Error bounds on the quadrupole moment Θ_xx of PbH₂

PbH₂ lies in the yz plane, with z pointing from Pb along the bisector of its two equal bonds. It has Pb–H = 1.87 Å and ∠HPbH = 90°. Ĥ is the Coulomb Hamiltonian of 6 electrons (18 more are frozen) in 11 orbitals: 5a₁² 3b₂² 6a₁² of Hartree–Fock (RHF) in def2-TZVP (whose core potential replaces a further 60 electrons, not counted in the labels), and the span of their 8 most occupied MP2 natural virtuals. Its rounded integrals define a finite-basis problem, not the continuum one. Energies are in mEh, with totals counted from E(RHF) = −192.952 Eh. The Fock levels are 5a₁ −640, 3b₂ −384, 6a₁ −327, 3b₁ 112, 4b₂ 260, 7a₁ 338, 8a₁ 474, 9a₁ 549, 5b₂ 577, 4b₁ 586 and 2a₂ 652. Percentages are uncertified weights of vectors in excitations i → a of the RHF determinant (only the largest are listed).

ψ is the lowest of 2361 ¹A₁ states (in C₂v), and A is the quadrupole moment Θ_xx, ½Σq(3x² − r²) over all charges q, about the centre of nuclear charge (in ea₀²). Operators are projected on these states. Enclose ⟨A⟩ in ψ from the means E, a and standard deviations σ, Δ of Ĥ, A in trial states φ: configuration interaction truncated by excitation rank. A sharp floor under the second level may be used. Bounds are rounded outwards. Widths are taken from the printed bounds; other table entries, intermediate steps and diagnostics use unrounded values.

As an exception, ratios quoted in the text come from the printed numbers. Bounds on sin θ and the margin after ± are rounded up, and the worst-case cos θ down.

The one-electron matrix of A has the rounded eigenvalues −2.49, −0.34, 0.31, …, 5.05, 8.22, 8.55, and the nuclei and frozen electrons add −12.04. Filling the unrounded ones from either end with 3 pairs gives A₋ = −17.1 ≤ A ≤ A₊ = 31.6. Shell by shell, RHF gives −12.043 (nuclei and frozen electrons) + 2×1.288 (5a₁) + 2×4.652 (3b₂) + 2×3.296 (6a₁) ≈ 6.43. The determinant's Δ² = 2×2.29² (3b₂ → 4b₂) + 2×2.26² (5a₁ → 7a₁) + 2×1.99² (3b₂ → 5b₂) + 2×1.93² (6a₁ → 7a₁) + 2×1.50² (6a₁ → 9a₁) + … ≈ 6.39², and its σ² = 286² is 9.9% 3b₂ 6a₁ → 4b₂ 7a₁, 5.0% 3b₂² → 4b₂² and 4.7% 3b₂ 6a₁ → 4b₂ 8a₁. The second ¹A₁ level (42% 6a₁² → 3b₁²), rounded down, is β = 304. A verified Cholesky factorization of Ĥ − β plus a rank-one term proves that only ψ lies below it (this step needs the whole matrix, and is not timed below).

Write ψ = φ cos θ + χ sin θ, with χ ⊥ φ. Any admixture of levels above β adds to the spread of φ's energy, so (Temple, Eckart) tan θ ≤ σ/(β − E), which for CISD is 79.40/(304 + 68.2): at worst, sin θ = 0.2087 and cos θ = 0.9779. If B ⪰ 0 has mean b in φ, Cauchy–Schwarz gives ⟨B⟩ ≥ ⟨ψ|B|φ⟩²/b ≥ (b cos θ − Δ sin θ)²/b for a positive bracket (Weinhold). Here a = 6.14 and Δ = 5.766. For B = A + 17.1 the bracket is 23.24×0.9779 − 5.766×0.2087 = 21.52, so ⟨A⟩ ≥ −17.1 + 21.52²/23.24 ≈ 2.8. For B = 31.6 − A the bracket is 25.46×0.9779 − 5.766×0.2087 = 23.69, so ⟨A⟩ ≤ 31.6 − 23.69²/25.46 ≈ 9.6. Without Δ, the bound a ± (A₊ − A₋) sin θ = 6.14 ± 10.2 is 3.0 times as wide.

The same steps for each trial state, with the milliseconds taken to find it, give:
φ | dimension | ms | E | σ | a | Δ | sin θ ≤ | lower | upper
RHF | 1 | <0.1 | 0.0 | 286 | 6.43 | 6.39 | 0.686 | −10.3 | 23.9
CISD | 98 | 0.8 | −68.2 | 79.4 | 6.14 | 5.77 | 0.209 | 2.8 | 9.6
CISDT | 452 | 15 | −68.8 | 71.5 | 6.15 | 5.76 | 0.189 | 3.2 | 9.2
CISDTQ | 1275 | 180 | −71.3 | 10.4 | 6.12 | 5.72 | 0.0277 | 5.78 | 6.46
CISDTQ5 | 2043 | 1100 | −71.3 | 7.89 | 6.12 | 5.72 | 0.0211 | 5.86 | 6.37

The RHF value, 6.4304, is first excluded by CISDTQ5, and that proves that correlation in this space lowers ⟨A⟩ by 0.06 to 0.58 ea₀². ⟨A⟩ is positive, as CISD is the first to prove. The width at CISDTQ5 is 163% of 0.312, the distance from RHF's 6.430 to the uncertified true 6.118.

Diagonalization (uncertified) gives E₀ = −71.30 and ⟨A⟩ = 6.118, and locates the slack. For some of the trial states, the table compares the bound on sin θ that an exact E₀ would allow with the true value, and then shows what the error χ is made of and how much it changes ⟨A⟩:
φ | E − E₀ | Eckart's √((E − E₀)/(β − E₀)) | true sin θ | χ | unsigned cosine of χ and (A − a)φ | linear term, sin 2θ ⟨χ, Aφ⟩ | ⟨A⟩ − a
CISD | 3.1 | 0.092 | 0.043 | 69% quadruples | 0.030 | −0.015 | −0.021
CISDT | 2.5 | 0.082 | 0.037 | 90% quadruples | 0.061 | −0.026 | −0.032
CISDTQ | 0.036 | 0.0098 | 0.0035 | 54% 6-fold excitations | 0.00032 | 1.3×10⁻⁵ | −5.5×10⁻⁵
CISDTQ5 | 0.020 | 0.0074 | 0.0026 | 98% 6-fold excitations | 0.014 | −0.00042 | −0.00047

At CISDT, the bound on sin θ is 5.1 times the truth: it allows for an error only 375 above E₀, while the root-mean-square excitation is 1930. For CISDT, (A − a)φ is 91% singles and χ mainly quadruples, and taking the two as parallel overstates the linear term 16-fold.

With CISDTQ5's sin θ ≤ 0.0211, other observables are bounded too:
observable | range | RHF | a | Δ | lower | upper
dipole moment μ_z, Σqz over all charges q, about the centre of nuclear charge (in D) | [−27.1, 28.6] | −1.64 | −1.58 | 6.94 | −1.89 | −1.27
electron repulsion, Σ1/r_ij over pairs of the 6 active electrons (in Eh) | [3.1, 6.66] | 4.252 | 4.130 | 0.529 | 4.107 | 4.153